Exactly solvable pieces for the spin-1/2 Heisenberg model on a 3/8-depleted triangular lattice, J = (1, 1, 2/3, 1)

Spins 1/2 sit on an infinite triangular lattice with 3/8 of its sites removed. Its 2D cell has ten sites (A1, A2, B1 to B4, C1 to C4), and C3(−1,1) is C3 shifted by (−1,1) cells. Each cell's 16 bonds form four symmetry classes:
class 1, J₁ = 1: B1–C1, B2–C3(−1,1), B3–C2(1,0), B4–C4(0,−1) (making dimers)
class 2, J₂ = 1: B1–C2, B2–C4, B3–C1, B4–C3 (making dimers)
class 3, J₃ = 2/3: A1–C1, A1–C3, A2–C2, A2–C4 (making three-site paths)
class 4, J₄ = 1: A1–B3, A1–B4, A2–B1, A2–B2 (making three-site paths)
H = Σ J Sᵢ·Sⱼ counts each bond once, with ħ = 1. Bound the ground-state energy per site, e.

Decimal bounds are rounded outwards (lower ones down, upper ones up). Gaps and percentages come from the printed numbers.

Let cₖ be the mean of ⟨S·S⟩ over class k. The classes have 2/5, 2/5, 2/5 and 2/5 bonds per site, so e = (2/5)c₁ + (2/5)c₂ + (4/15)c₃ + (2/5)c₄. An operator inequality on a small piece, averaged over its symmetry copies, constrains c₁, c₂, c₃ and c₄ in any state. Minimizing e under such constraints gives a lower bound. A piece's sites are numbered as listed, and a sum of spins shares its letter with its quantum number.

Single bonds allow −3/4 ≤ c₁, c₂, c₃, c₄ ≤ 1/4, so e ≥ −11/10, with the optimum c = (−3/4, −3/4, −3/4, −3/4).

Stars.
(a) On the three-arm star {B1, A2, C1, C2}, K = S₂+S₃+S₄ and T = S₁+K give S₁·K = (1/2)T(T+1) − (1/2)K(K+1) − 3/8, with minimum −5/4 at (K, T) = (3/2, 1) (next −3/4 at (1/2, 0), then 1/4 at (1/2, 1)). Its bonds 1–3 (class 1), 1–4 (class 2) and 1–2 (class 4) give c₁ + c₂ + c₄ ≥ −5/4, which the last optimum's −9/4 violates.
(b) The three-arm star {C1, A1, B1, B3} has the levels of (a). Its bonds 1–3 (class 1), 1–4 (class 2) and 1–2 (class 3) give c₁ + c₂ + c₃ ≥ −5/4, which the last optimum's −9/4 violates.
(c) On the four-arm star {A1, B3, B4, C1, C3}, K = S₂+S₃+S₄+S₅ and T = S₁+K give S₁·K = (1/2)T(T+1) − (1/2)K(K+1) − 3/8, with minimum −3/2 at (K, T) = (2, 3/2) (next −1 at (1, 1/2), then 0 at (0, 1/2)). Its bonds 1–4, 1–5 (class 3) and 1–2, 1–3 (class 4) give 2c₃ + 2c₄ ≥ −3/2, which the last optimum's −3 violates.
By (a), (b) and (c), e = (4/15)(c₁ + c₂ + c₄) + (2/15)(c₁ + c₂ + c₃) + (1/15)(2c₃ + 2c₄) ≥ −1/3 − 1/6 − 1/10 = −3/5, now at c = (−1/4, −5/8, −3/8, −3/8).

Simplices.
(d) On the triangle {A1, B3, C1}, T = S₁+S₂+S₃ gives S₁·S₂ + S₁·S₃ + S₂·S₃ = (1/2)T(T+1) − 9/8, with minimum −3/4 at T = 1/2 (next 3/4 at 3/2). Its bonds 2–3 (class 2), 1–3 (class 3) and 1–2 (class 4) give c₂ + c₃ + c₄ ≥ −3/4, which the last optimum's −11/8 violates.
By c₁ ≥ −3/4, (a) and (d), e = (4/15)c₁ + (2/15)(c₁ + c₂ + c₄) + (4/15)(c₂ + c₃ + c₄) ≥ −1/5 − 1/6 − 1/5 = −17/30, now at c = (−3/4, −1/4, −1/4, −1/4).

Pieces with weighted inner bonds.
(e) On the tailed triangle {B1, C1, A2, C2}, K = S₃+S₄, L = S₂+K and T = S₁+L give 2S₁·L + S₃·S₄ = T(T+1) − L(L+1) + (1/2)K(K+1) − 3/2, with minimum −9/4 at (K, L, T) = (0, 1/2, 0) and (1, 3/2, 1) (next −5/4 at (1, 1/2, 0)). Its bonds 1–2 (class 1), 1–4 (class 2), 3–4 (class 3) and 1–3 (class 4), counted with their weights, give 2c₁ + 2c₂ + c₃ + 2c₄ ≥ −9/4, which the last optimum's −11/4 violates.
(f) The tailed triangle {C1, B1, A1, B3} has the levels of (e). Its bonds 1–2 (class 1), 1–4 (class 2), 1–3 (class 3) and 3–4 (class 4), counted with their weights, give 2c₁ + 2c₂ + 2c₃ + c₄ ≥ −9/4, which the last optimum's −11/4 violates.
(g) On the bow tie {A1, B3, C1, B4, C3}, K = S₂+S₃, L = S₄+S₅, M = K+L and T = S₁+M give 2S₁·M + S₄·S₅ + S₂·S₃ = T(T+1) − M(M+1) + (1/2)L(L+1) + (1/2)K(K+1) − 9/4, with minimum −5/2 at (K, L, M, T) = (0, 1, 1, 1/2) and (1, 1, 2, 3/2) (next −3/2 at (0, 0, 0, 1/2) and (1, 1, 1, 1/2)), up to swapping like groups of sites. Its bonds 2–3, 4–5 (class 2), 1–3, 1–5 (class 3) and 1–2, 1–4 (class 4), counted with their weights, give 2c₂ + 4c₃ + 4c₄ ≥ −5/2, which the last optimum's −5/2 just meets.
The new optimum also rests on a piece of an earlier kind.
(h) On the two-arm star {B1, A2, C1}, K = S₂+S₃ and T = S₁+K give S₁·K = (1/2)T(T+1) − (1/2)K(K+1) − 3/8, with minimum −1 at (K, T) = (1, 1/2) (next 0 at (0, 1/2), then 1/2 at (1, 3/2)). Its bonds 1–3 (class 1) and 1–2 (class 4) give c₁ + c₄ ≥ −1, which the last optimum's −1 just meets.
By (h), (e), (f) and (g), e = (2/105)(c₁ + c₄) + (16/105)(2c₁ + 2c₂ + c₃ + 2c₄) + (4/105)(2c₁ + 2c₂ + 2c₃ + c₄) + (1/105)(2c₂ + 4c₃ + 4c₄) ≥ −2/105 − 12/35 − 3/35 − 1/42 = −33/70, now at c = (−19/28, 1/28, −9/28, −9/28).

Trial states give upper bounds.
Point the spins in a plane, with A1 at 0°, A2 at 135°, B1 at 270°, B2 at 0°, B3 at 225°, B4 at 150°, C1 at 90°, C2 at 45°, C3 at 285°, C4 at 225°, and turn them by 0° and 255° per cell along the two axes. Then c₁ = (1/4)cos 180°, c₂ = (1/4)cos 135°, c₃ = (1/16)cos 75° + (3/16)cos 90° and c₄ = (3/16)cos 135° + (1/16)cos 150°, so e ≤ −0.2410.
Put B1, B2, B3 and B4 down and A1, A2, C1, C2, C3 and C4 up in every cell. Then 4 of 4, 4 of 4, 0 of 4 and 4 of 4 bonds are antiparallel, so c = (−1/4, −1/4, 1/4, −1/4) and e ≤ −7/30 < −0.2333.
On each antiparallel bond, with i up and j down, now apply exp(−2iθ SˣᵢSʸⱼ), and write s = sin θ, u = cos θ. These gates commute, and a partner of spin S shortens a site's mean spin by u^(2S). Summing 2S over a site's partners gives m = 2 (A1, A2, C1, C2, C3, C4) and 3 (B1, B2, B3, B4). With g = uᵐ⁻¹, a gated bond's ⟨S·S⟩ is multiplied by gᵢgⱼ + s(gᵢ + gⱼ), and any other's by u^(2S) for each partner that its ends don't share:
  c₁ = −(1/4)u³ − (1/4)su − (1/4)su²
  c₂ = −(1/4)u³ − (1/4)su − (1/4)su²
  c₃ = (1/4)u²
  c₄ = −(1/4)u³ − (1/4)su − (1/4)su²
At s = 0.46, c ≈ (−0.36779, −0.36779, 0.19710, −0.36779) and e ≤ −0.3887.
Or isolate the bonds {A1, B3}, {B1, C1}, {B2, C4} and {B4, C3} and the bond {A2, C2}, repeated in every cell. Rotation-averaged ground states make all other bonds vanish. So e ≤ (−4 × 3/4 − 1/2)/10 = −7/20 = −0.35.

Each row keeps the pieces above it, except in the last column. Gaps run from the exact fractions above to the −0.3887 of the gated state, relative to its magnitude.
pieces added | inequalities kept for these pieces (the strongest for each left side) | e ≥ | gap | e ≥ from these and single bonds
single bonds | 8 | −1.1000 | 183% | −1.1000
stars | 12 | −0.6000 | 54% | −0.6000
simplices | 1 | −0.5667 | 46% | −0.6334
pieces with weighted inner bonds | 13 | −0.4715 | 21% | −0.4734
The last column also rests on:
  for simplices, e = (2/5)c₁ + (2/15)(−c₃) + (2/5)(c₂ + c₃ + c₄) ≥ −3/10 − 1/30 − 3/10 = −19/30
  for pieces with weighted inner bonds, e = (2/75)c₁ + (4/25)(2c₁ + 2c₂ + c₃ + 2c₄) + (2/75)(2c₁ + 2c₂ + 2c₃ + c₄) + (1/75)(2c₂ + 4c₃ + 4c₄) ≥ −1/50 − 9/25 − 3/50 − 1/30 = −71/150
Of the inequalities kept in all rows together, 18 aren't printed above, as no bound in the table needs them.

So −0.4715 ≤ e ≤ −0.3887. The gated state leaves slack 0.2644 in (h), 0.2404 in (e), 0.8053 in (f) and 1.0817 in (g). Multiplied by 2/105, 16/105, 4/105 and 1/105, that is 6%, 44%, 37% and 12% of the gap of 0.0828 (99% in all, owing to rounding). With e ≤ −0.3887, the inequalities above force c₁ ≤ −0.138; c₃ ≥ −0.634.

Varying J₄ alone also uses:
  2c₄ ≥ −1, from equal weights on the two-arm star {A1, B3, B4}
  c₁ + c₂ ≥ −1, from equal weights on the two-arm star {B1, C1, C2}
The bound is then a broken line:
J₄ | optimal c | e ≥
0 to 1/3 | (−3/4, −1/4, −1/4, 1/4) | −7/15 + (1/10)J₄
1/3 to 5/6 | (−5/12, −7/12, −1/12, −1/12) | −19/45 − (1/30)J₄
5/6 to 11/9 | (−19/28, 1/28, −9/28, −9/28) | −12/35 − (9/70)J₄
11/9 to 2 | (−1/2, −1/12, −1/12, −1/2) | −23/90 − (1/5)J₄